The saturation field of the extended Hubbard model on a two-dimensional net with triangles, four-rings, hexagons and three sites per cell

Spin-½ electrons move on an infinite two-dimensional lattice with sites A, B and C in each cell. Each cell's bonds, with the far end's cell offset in brackets, are of four types:
  α: A–B, A–B(1,1)
  β: A–C, C–A(1,1)
  γ: A–C(1,0)
  δ: B–B(1,1)
Coordination numbers are 5 for A, 4 for B, and 3 for C.

  H = Σ_bonds [−t T_ij + V n_i n_j] + Σ_sites U d_i,

with T_ij = Σ_σ (c†_iσ c_jσ + h.c.), n_i = n_i↑ + n_i↓ and d_i = n_i↑ n_i↓. Here t = 1, V = 1 and U = 10. There is n = 1 electron per site. A field adds −ω times the total Sᶻ. What is the least ω = ω_c at which the state with all spins up is a ground state?

Bounds are rounded outwards (lower ones down, upper ones up), and Lanczos's values of Δ up. Percentages come from the printed bounds.

A lower bound on ω_c. The polarized state cannot hop, and is an eigenstate of H with energy 2 per site. If one flipped spin changes H by Δ, a dilute gas of them wins for ω < −Δ. Apply 3 S⁻_A − S⁻_B − 2 S⁻_C, summed over the cells R with phase exp(ik·R) at k = (0, 0). Lanczos's recursion from this state has the diagonal elements 0, 9, ≈9.7514, ≈10.284, ≈9.5296 and squared couplings 107/7, 13975/749, ≈11.499, ≈19.373. Numbers marked ≈ are rounded from exact fractions, which the later steps use. Two vectors give Δ = 4.5 − √(20.25 + 107/7) ≤ −1.4611, and further ones −1.6877, −1.7108 and −1.7151.
A larger basis has every configuration, up to translation, that H reaches in a few steps from a flip within one site. With 89 of them, the lowest Δ is about −1.714 at k = (0, 0), −1.550 at (0, π/2), −1.278 at (0, π), −1.520 at (2π/3, −2π/3), −1.444 at (2π/3, 2π/3), −1.395 at (π, π/2) and −1.435 at (π, π). At k = (0, 0) the proved bounds are:
steps | configurations | ω_c is at least
1 | 15 | 1.5174
2 | 43 | 1.6945
3 | 89 | 1.7140
4 | 165 | 1.7161
6 | 379 | 1.7162
Going on to 863 configurations adds nothing at this precision.
The flip can also fall apart. A hole at k = (0, 0) changes H by at most −7.6457, and a distant down electron at k = (0, 0) by at most 10.0000, which together prove nothing.

An upper bound. Spread the terms of one cell of H − ωSᶻ − μ Σ n_i over equivalent places in a cluster operator h, or in several (I, II, …). The whole is then a positive sum of symmetric copies of these, so if all spins up is lowest in each, it is an exact ground state. The table has the least ω for which this was proved, with each type of term's total shared equally and with the shares optimized. In equal sharing, each of several clusters counts once for every symmetric copy that it has per cell. Sites are named by position, so B10 is site B of cell (1,0).
row | sites | bonds | equal weights | optimized | excess over 1.7162 | seconds
(a) | A00 B00; A00 C00; B00 B11; A00 C10 | 1α; 1β; 1δ; 1γ | 6.589 | 5.699 | 232% | 0.2
(b) | A00 B00 B11; A00 C00 C10 | 2α 1δ; 1β 1γ | 4.688 | 3.867 | 125% | 0.2
(c) | A00 A10 C10; A00 B00 B11 | 1β 1γ; 2α 1δ | 6.624 | 3.609 | 110% | 0.2
(d) | A00 B00 C00 B11; A00 B00 C10 B11 | 2α 1β 1δ; 2α 1γ 1δ | 3.902 | 3.902 | 127% | 0.1
(e) | A00 B00 C00 B11; A00 A10 C10 A21 | 2α 1β 1δ; 2β 1γ | 5.943 | 2.797 | 63% | 0.3
(f) | A00 B00 C00 C10 B11 | 2α 1β 1γ 1δ | 3.631 | 3.039 | 77% | 0.2
(g) | A00 B00 C00 C10 A11 B11 | 3α 2β 1γ 1δ | 3.665 | 2.551 | 49% | 1
(h) | C00 A11 B11 C11 C21 B22 | 2α 2β 1γ 1δ | 2.577 | 2.577 | 50% | 0.5
(i) | A00 B00 C00 C10 A11 B11 B22 | 4α 2β 1γ 2δ | 3.412 | 2.535 | 48% | 5
(j) | A00 A10 B10 C10 A21 B21 B32 | 4α 2β 1γ 2δ | 3.111 | 2.435 | 42% | 3

Row (b), with sites numbered from 1 as listed, has bonds α 12 13, δ 23 in I and β 12, γ 13 in II. At ω = 3.87 and μ = 9.985, take
  h on I = −2(T_12 + T_13)/2 − T_23 + 1.843 d_1 + 10(d_2 + d_3)/2 + 2(n_1 n_2 + n_1 n_3)/2 + n_2 n_3 − 3.497 n_1 − 9.985(n_2 + n_3)/2 − 1.547 Sᶻ_1 − 3.87(Sᶻ_2 + Sᶻ_3)/2.
  h on II = −2 T_12 − T_13 + 8.157 d_1 + 9.187 d_2 + 0.813 d_3 + 2 n_1 n_2 + n_1 n_3 − 6.488 n_1 − 7.951 n_2 − 2.034 n_3 − 2.323 Sᶻ_1 − 2.581 Sᶻ_2 − 1.289 Sᶻ_3.
All spins up has −13.1905 and −16.5695. With Sᶻ lower by ½, 1, 3/2, … the lowest levels exceed that by about 0.07, 0.001, 1.80, 2.01, 3.79, 5.42 on I; 0.21, 0.003, 0.54, 1.55, 5.03, 6.19 on II. So ω_c ≤ 3.87. The table's 3.867 has a separate certificate, not shown, with less rounded coefficients.

Row (c) has bonds β 23, γ 13 in I and α 12 13, δ 23 in II. At ω = 3.61 and μ = 7.402, take
  h on I = −2 T_23 − T_13 + 1.371 d_1 + 5.741 d_2 + 10 d_3 + 2 n_2 n_3 + n_1 n_3 − 0.919 n_1 − 3.445 n_2 − 7.402 n_3 − 0.612 Sᶻ_1 − 1.656 Sᶻ_2 − 3.61 Sᶻ_3.
  h on II = −2(T_12 + T_13)/2 − T_23 + 2.888 d_1 + 10(d_2 + d_3)/2 + 2(n_1 n_2 + n_1 n_3)/2 + n_2 n_3 − 3.038 n_1 − 7.402(n_2 + n_3)/2 − 1.342 Sᶻ_1 − 3.61(Sᶻ_2 + Sᶻ_3)/2.
All spins up has −11.705 and −9.916. The levels exceed that by about 0.0001, 0.0009, 0.14, 0.61, 4.77, 5.88 on I; 0.95, 0.0007, 0.70, 1.73, 4.45, 4.95 on II. So ω_c ≤ 3.61. The table's 3.609 has a separate certificate.

Row (f) has bonds α 12 15, β 13, γ 14, δ 25. At ω = 3.04 and μ = 10.695, take
  h = −2(T_12 + T_15)/2 − 2 T_13 − T_14 − T_25 + 10 d_1 + 10(d_2 + d_5)/2 + 8.06 d_3 + 1.94 d_4 + 2(n_1 n_2 + n_1 n_5)/2 + 2 n_1 n_3 + n_1 n_4 + n_2 n_5 − 10.695 n_1 − 10.695(n_2 + n_5)/2 − 7.616 n_3 − 3.079 n_4 − 3.04 Sᶻ_1 − 3.04(Sᶻ_2 + Sᶻ_5)/2 − 2.15 Sᶻ_3 − 0.89 Sᶻ_4.
All spins up has −30.645. The levels exceed that by about 0.0003, 0.001, 0.22, 0.67, 1.07, 1.73, 3.26, 3.94, 7.71, 9.12. So ω_c ≤ 3.04. The table's 3.039 has a separate certificate.

Row (h) has bonds α 23 26, β 12 24, γ 25, δ 36. At ω = 2.58 and μ = 10.999, take
  h = −2(T_23 + T_26)/2 − 2(T_12 + T_24)/2 − T_25 − T_36 + 10 d_2 + 10(d_3 + d_6)/2 + 6.667(d_1 + d_4)/2 + 3.333 d_5 + 2(n_2 n_3 + n_2 n_6)/2 + 2(n_1 n_2 + n_2 n_4)/2 + n_2 n_5 + n_3 n_6 − 10.999 n_2 − 10.999(n_3 + n_6)/2 − 7.333(n_1 + n_4)/2 − 3.666 n_5 − 2.58 Sᶻ_2 − 2.58(Sᶻ_3 + Sᶻ_6)/2 − 1.72(Sᶻ_1 + Sᶻ_4)/2 − 0.86 Sᶻ_5.
All spins up has −30.867. The levels exceed that by about 0.14, 0.002, 0.45, 0.43, 1.05, 1.06, 1.82, 1.76, 3.35, 3.61, 6.52, 7.74. So ω_c ≤ 2.58. The table's 2.577 has a separate certificate.

Row (j) is best, and equal weights reach only 2.577. Result: 1.7162 ≤ ω_c ≤ 2.435. So no larger complex can lie more than 0.7188 per flip below the best of the trial states. The upper bound comes from row (j), by a separate certificate that is not shown.